Classical Heisenberg spins on the triangular tube, with J₁, J₁′ and J₂

The infinite triangular tube has sites (0,0,0), (0,1,0), (0,0,1), repeated with period (1,0,0), with metric R² = x² + y² + yz + z². Each site has a classical unit vector S in three dimensions, and H = Σ J Sᵢ·Sⱼ, counting each pair once, with couplings labelled by symmetry class.

class | R² | example | pairs per site
1 | 1 | (0,0,0) to (0,1,0) | 1
1′ | 1 | (0,0,0) to (1,0,0) | 1
2 | 2 | (0,0,0) to (1,1,0) | 2

Bound the ground-state energy per site, E₀, for (J₁, J₁′, J₂) = (−6, −3, 1), (2, 1, 1), (3, 1, 1) and (3, 1, 2).

The Luttinger–Tisza method relaxes |S| = 1 on every site to ⟨|S|²⟩ = 1 on average. The energy is then a quadratic form in Fourier modes, so E₀ ≥ min λ(k), where λ is the lowest eigenvalue of Λ = ½ Σ J e^(ik·r), summed over the separations r from one sublattice to another. Here k·r = ux, and the sublattices are those of (0,0,0), (0,0,1) and (0,1,0). The nonzero upper entries are
Λ₁₁ = Λ₂₂ = Λ₃₃ = J₁′ cos u
Λ₁₂ = Λ₁₃ = Λ₂₃ = (1/2)J₁ + J₂ cos u

Symmetric points of the zone, with some exact eigenvalues, are:
k₁ = 0°: (2J₁′ − J₁ − 2J₂)/2 (×2), J₁ + J₁′ + 2J₂
k₂ = 180°: J₁ − J₁′ − 2J₂, (2J₂ − J₁ − 2J₁′)/2 (×2)

For (−6, −3, 1), in terms of each class's mean C = ⟨Sᵢ·Sⱼ⟩, the energy per site is E = −6C₁ − 3C₁′ + 2C₂ ≥ −11. A squared sum of the spins a, b, c, … of a cluster is never negative, and averaging it over the cluster's symmetry images constrains these means. Brackets give the classes of its pairs.
On the right triangle a (0,0,0), b (1,0,0), c (0,1,0) [ac in class 1; ab in 1′; bc in 2], ⟨|3a − b − 2c|²⟩ = 14 − 12C₁ − 6C₁′ + 4C₂, so L₁ = 7 − 6C₁ − 3C₁′ + 2C₂ ≥ 0. So E + 7 = L₁ ≥ 0.
In floating point, λ = −7, −5 at the symmetric points. The least found is −7, at k₁.
Collinear spins at azimuth k·r + φ on the site at r (one φ for each sublattice), with k = 0°, φ = (0°, 0°, 0°), all at polar angle 90° (as whenever none is given), have C = (1, 1, 1) and E = −7. So E₀ = −7. Relative to the size of the upper bound, the gaps were 57% (bonds) and 0 (squares).

For (2, 1, 1), E = 2C₁ + C₁′ + 2C₂ ≥ −5.
On the 6-site cluster a (0,0,0), b (1,0,0), c (0,1,0), d (1,1,0), e (0,0,1), f (1,0,1) [ac, ae, bd, bf, ce, df in 1; ab, cd, ef in 1′; ad, af, bc, be, cf, de in 2], ⟨|a + b + c + d + e + f|²⟩ = 6 + 12C₁ + 6C₁′ + 12C₂, so L₂ = 1 + 2C₁ + C₁′ + 2C₂ ≥ 0. So E + 1 = L₂ ≥ 0.
Here λ = −1, −1 at the symmetric points. The least found is −1, at every k sampled.
Coplanar spins with k = 0°, φ = (0°, 120°, −120°) have C = (−1/2, 1, −1/2) and E = −1. So E₀ = −1. The gaps were 400% (bonds) and 0 (squares). The lower bound used only ⟨|S|²⟩ = 1, so it holds for every mode. The uniform mode has eigenvalue 5, so at magnetization M, E ≥ −1 + 6M², and a field h ≥ 12, which adds −hM, saturates the spins.

For (3, 1, 1), E = 3C₁ + C₁′ + 2C₂ ≥ −6.
On (0,0,0), (0,1,0), (0,0,1) [all pairs in class 1], ⟨|a + b + c|²⟩ = 3 + 6C₁, so L₃ = 1 + 2C₁ ≥ 0. So E + 3/2 = L₂ + (1/2)L₃ ≥ 0.
Here λ = −3/2, −3/2 at the symmetric points. The least found is −3/2, at every k sampled.
Coplanar spins with k = 0°, φ = (0°, −120°, 120°) have C = (−1/2, 1, −1/2) and E = −3/2. So E₀ = −3/2. The gaps were 300% (bonds) and 0 (squares).

For (3, 1, 2), E = 3C₁ + C₁′ + 4C₂ ≥ −8.
On a (0,0,0), b (1,0,0), c (0,1,0), d (1,1,0), e (0,0,1) [ac, ae, bd, ce in 1; ab, cd in 1′; ad, bc, be, de in 2], L₄ = ⟨|a + 2b + c + 2d + 3e|²⟩ = 19 + 22C₁ + 8C₁′ + 32C₂ ≥ 0. So E + 5/2 = (2/5)L₂ + (1/10)L₄ + (1/5)(1 − C₁′) ≥ 0.
Here λ = −5/2, −2 at the symmetric points. The least found is −5/2, at k₁.
Coplanar spins with k = 0°, φ = (0°, 120°, −120°) have C = (−1/2, 1, −1/2) and E = −5/2. So E₀ = −5/2. The gaps were 220% (bonds) and 0 (squares).